Cutting a C₂₂H₁₆ hydrocarbon with four hexagons into fragments: lower bounds in the Hubbard model

The molecule is C₂₂H₁₆, with the SMILES C=Cc1cccc2c1c(-c1ccccc1)cc1ccccc12. Its 22 carbons, numbered in that order, have one π orbital each, and the 25 bonds are 1–2–…–15, 16–17–…–22, 3–8, 7–22, 9–16, 10–15 and 17–22. The Hamiltonian is H = −t Σ hᵢⱼ + U Σ nᵢ↑nᵢ↓, where hᵢⱼ = Σσ (c†ᵢσ cⱼσ + h.c.) hops along a bond. Here t = 1 and U = 8, so energies are in units of t.

We bound E₀, the lowest energy of this finite lattice model with 22 π electrons, using interacting pieces of at most six atoms.

Bounds are rounded outwards (lower ones down, upper ones up). Gaps and percentages come from the printed numbers.

From above, the best determinant found, which breaks spin symmetry with |n↑ − n↓| up to 0.97, gives −6.118 and a matrix-product state of bond dimension 300 gives E₀ ≤ −7.971, with a hopping energy of −15.2. For a lower bound, put xᵢ = nᵢ − 1 and qᵢ = xᵢ²/2. Since Σxᵢ = 0, the on-site terms equal 8Σqᵢ. If H is cut into pieces, E₀ is at least the sum of their lowest eigenvalues, each taken over all electron numbers N and spins S (Anderson's bound).

Start with the bonds. Each term is shared equally among those of the 25 pieces that contain it. Like pieces share a row.

piece | how many | N, S | energy ≥
−h₁₂ + 8q₁ + 4q₂ | 1 | 2, 0 | −0.6056
−h₂₃ + 4q₂ + (8/3)q₃ | 9 | 2, 0 | −0.9368
−h₃₈ + (8/3)(q₃ + q₈) | 6 | 2, 0 | −1.0704
−h₄₅ + 4(q₄ + q₅) | 9 | 2, 0 | −0.8285

So E₀ ≥ −0.6056 − 9×0.9368 − 6×1.0704 − 9×0.8285 = −22.9157. The pieces' ground states disagree: ⟨q₂⟩ is 0.042 in {1, 2} but 0.090 in {2, 3} (the symmetry-averaged trial state has 0.037). Moving a little of a term to the piece where it contributes the higher energy raises the sum.

The next table tunes the shares, then adds a free-electron piece that spans the whole graph (its minimum is −Σ|one-electron levels|), and then lets overlapping pieces trade terms Sᵢ·Sⱼ, xᵢxⱼ and longer hops that cancel in the sum. A piece that lies inside a larger one is dropped. A linking piece is a bond that those rings miss, with its neighbours if that makes at most six.

pieces | how many | atoms in each | equal | tuned | free piece | trades | gap/hopping energy | seconds
bonds | 25 | 2 | −22.92 | −22.61 | −20.33 | −20.33 | 81% | 6.6
stars (an atom and its neighbours) | 21 | 3–4 | −12.82 | −10.11 | −10.11 | −9.99 | 13% | 10
connected triples | 35 | 3 | −14.18 | −11.84 | −11.84 | −11.79 | 25% | 14
hexagons with linking pieces | 6 | 5–6 | −10.55 | −9.76 | −9.76 | −9.66 | 11% | 30
connected sets of four | 58 | 4 | −13.76 | −9.67 | −9.67 | −9.36 | 9.1% | 120
bonds with all their neighbours | 24 | 4–6 | −12.22 | −9.21 | −9.21 | −8.95 | 6.4% | 86

For the bonds with all their neighbours, the three steps remove 71%, 0% and 6% of the equal shares' gap. The connected sets of four end above the hexagons with linking pieces, although the latter have up to six atoms.

Here is a whole certificate on the hexagons with linking pieces, with the shares from the column “tuned” rounded. A piece's slack is its mean in the trial state less its bound.

piece | copies | N, S | energy ≥ | slack
−(h₁₂ + h₂₃) − 0.5h₃₄ − 0.7h₃₈ + 8(q₁ + q₂) + 7.7q₃ + 1.4q₈ | 1 | 5, 1/2 | −1.193 | 0.146
−0.5h₃₄ − 0.3h₃₈ − (h₄₅ + h₅₆ + h₆₇) − 0.4h₇₈ + 0.3q₃ + 8(q₄ + q₅ + q₆) + 2.8q₇ + 2.6q₈ | 1 | 6, 0 | −1.696 | 0.277
−0.6(h₇₈ + h₁₇,₂₂) − (h₇,₂₂ + h₁₆,₁₇) − 0.2h₈₉ − 0.5h₉,₁₆ + 5.2q₇ + 2.4q₈ − 0.1q₉ + 8.1q₁₆ + 4.4q₁₇ + 5.3q₂₂ | 1 | 6, 0 | −1.720 | 0.707
−0.8h₈₉ − h₉,₁₀ − 0.5(h₉,₁₆ + h₁₀,₁₁ + h₁₀,₁₅) + 1.6q₈ + 8.1q₉ + 8.5q₁₀ + 0.6(q₁₁ + q₁₅) − 0.1q₁₆ | 1 | 6, 0 | −1.177 | 0.295
−0.5(h₁₀,₁₁ + h₁₀,₁₅) − (h₁₁,₁₂ + h₁₂,₁₃ + h₁₃,₁₄ + h₁₄,₁₅) − 0.5q₁₀ + 7.4(q₁₁ + q₁₅) + 8(q₁₂ + q₁₃ + q₁₄) | 1 | 6, 0 | −1.798 | 0.041
−(h₁₇,₁₈ + h₁₈,₁₉ + h₁₉,₂₀ + h₂₀,₂₁ + h₂₁,₂₂) − 0.4h₁₇,₂₂ + 3.6q₁₇ + 8(q₁₈ + q₁₉ + q₂₀ + q₂₁) + 2.7q₂₂ | 1 | 6, 0 | −2.185 | 0.331

So E₀ ≥ −1.193 − 1.696 − 1.720 − 1.177 − 1.798 − 2.185 = −9.769. The slacks add up to 1.797, which is this certificate's gap up to rounding, and 39% of that lies in the piece on {7, 8, 9, 16, 17, 22}. The best entry in the table of all the cuts gives −8.95 ≤ E₀ ≤ −7.971.